Grand potential of free fermions on the hexagonal close-packed lattice with two types of bond at T = 1/2

The infinite hexagonal close-packed lattice has sites A and B in each cell (r₁,r₂,r₃). With a bare letter meaning cell 0, the bonds of type 1 are the translates of A–A(1,0,0), A–A(0,1,0), A–A(1,−1,0), A–B, A–B(1,0,0), A–B(0,1,0), B–B(1,0,0), B–B(0,1,0) and B–B(1,−1,0); those of type 2 are the translates of A–B(0,0,−1), A–B(1,0,−1) and A–B(0,1,−1). Spinless fermions hop with the one-particle matrix h, whose elements are −1 on type 1 and −2 on type 2, at zero chemical potential. With Boltzmann's constant 1, bound W = −T ln 2 − Ω, where Ω is the grand potential per site.

Bounds are rounded outwards (lower ones down, upper ones up), and the gaps between them come from the printed numbers.

Over h's eigenvalues ε, Ω = ⟨ε⟩/2 − T⟨ln 2cosh(ε/2T)⟩. So W is the mean of g(x) = (1/2) ln cosh(√x) over the spectrum of x = h². As a sum of T ln(1 + x/ν²) over Matsubara frequencies ν, g has derivatives of alternating sign. The largest absolute row sum of h is 15, so x ≤ 225.

Summing the squares in a row of hᵏ gives the diagonal of h²ᵏ.
h²: 3×2² + 9×1² = 21; h⁴: 21² + 6×8² + 6×7² + 2×6² + 12×4² + 24×2² + 6×1² = 1485.

For k = 0, 1, …, the moments mₖ = ⟨xᵏ⟩ begin 1, 21, 1485, 178995, 26483589, 4314724821, 745064303571. The means of (225 − x)xᵏ begin 204, 3240, 155130, 13790286, 1644082704, 225748781154.

A Gauss, Radau or Lobatto rule replaces the spectrum by a few weighted nodes with the same moments up to order K, fixing none, one or both ends of x's range as nodes. The others are the roots of a polynomial that is orthogonal under the weight which vanishes at those ends. The rule integrates a Hermite interpolant of g, whose remainder has one sign, so rules with a node at 0 give lower bounds and the others upper bounds.
K = 1: Lobatto gives (68/75) g(0) + (7/75) g(225), so W ≥ 0.667.
   Gauss gives g(21), so W ≤ 1.945.
K = 2: Radau gives (116/165) g(0) + (49/165) g(495/7), so W ≥ 1.145.
   Radau gives 0.97553 g(270/17) + (29/1185) g(225) ≈ 1.60595 + 0.17506, so W ≤ 1.782.
K = 3: Lobatto gives 0.6059 g(0) + 0.38205 g(5171/108) + 0.01203 g(225) ≈ 0 + 1.189 + 0.086, so W ≥ 1.275.
   Gauss, from the roots of 174x² − 24635x + 258945, gives 0.91942 g(11.435) + 0.080576 g(130.15) ≈ 1.2364 + 0.4317, so W ≤ 1.669.
K = 4: Radau, from the roots of 86315x² − 16130433x + 404939980, gives 0.4800 g(0) + 0.4770 g(29.88) + 0.04297 g(157.0) ≈ 0 + 1.138 + 0.254, so W ≥ 1.392.
   Radau, from the roots of 587470x² − 64183254x + 572644715, gives 0.883661 g(9.80132) + 0.1102158 g(99.45235) + 0.006123288 g(225) ≈ 1.077830 + 0.511370 + 0.043802, so W ≤ 1.634.

Gaps are relative to the last row's midpoint, W ≈ 1.52, and some odd K are skipped.
K | W ≥ | W ≤ | gap/W
5 | 1.436 | 1.601 | 11%
6 | 1.468 | 1.584 | 7.6%
7 | 1.482 | 1.565 | 5.5%
8 | 1.493 | 1.554 | 4.0%
10 | 1.505 | 1.539 | 2.2%
12 | 1.513 | 1.532 | 1.3%
14 | 1.517 | 1.528 | 0.72%
These rules and 14 exact moments took 0.4 s. The high-temperature series begins 21/4 − 495/8 + 11933/6 − 50024557/560 ≈ −87397, with growing terms. At K = 8, knowing only x ≤ 450 gives W ≤ 1.562, and having no ceiling W ≤ 1.565, which multiply the gap by 1.1 and 1.2.

The derivatives of ½√x tanh(√x/2T) and of √x alternate too. At K = 14, the first gives the energy −1.825 ≤ ⟨H − μN⟩ ≤ −1.785 per site, hence for the entropy s = (⟨H − μN⟩ − Ω)/T, 0.07 ≤ s ≤ 0.18. The second gives −1.861 ≤ Ω ≤ −1.790 at T = 0.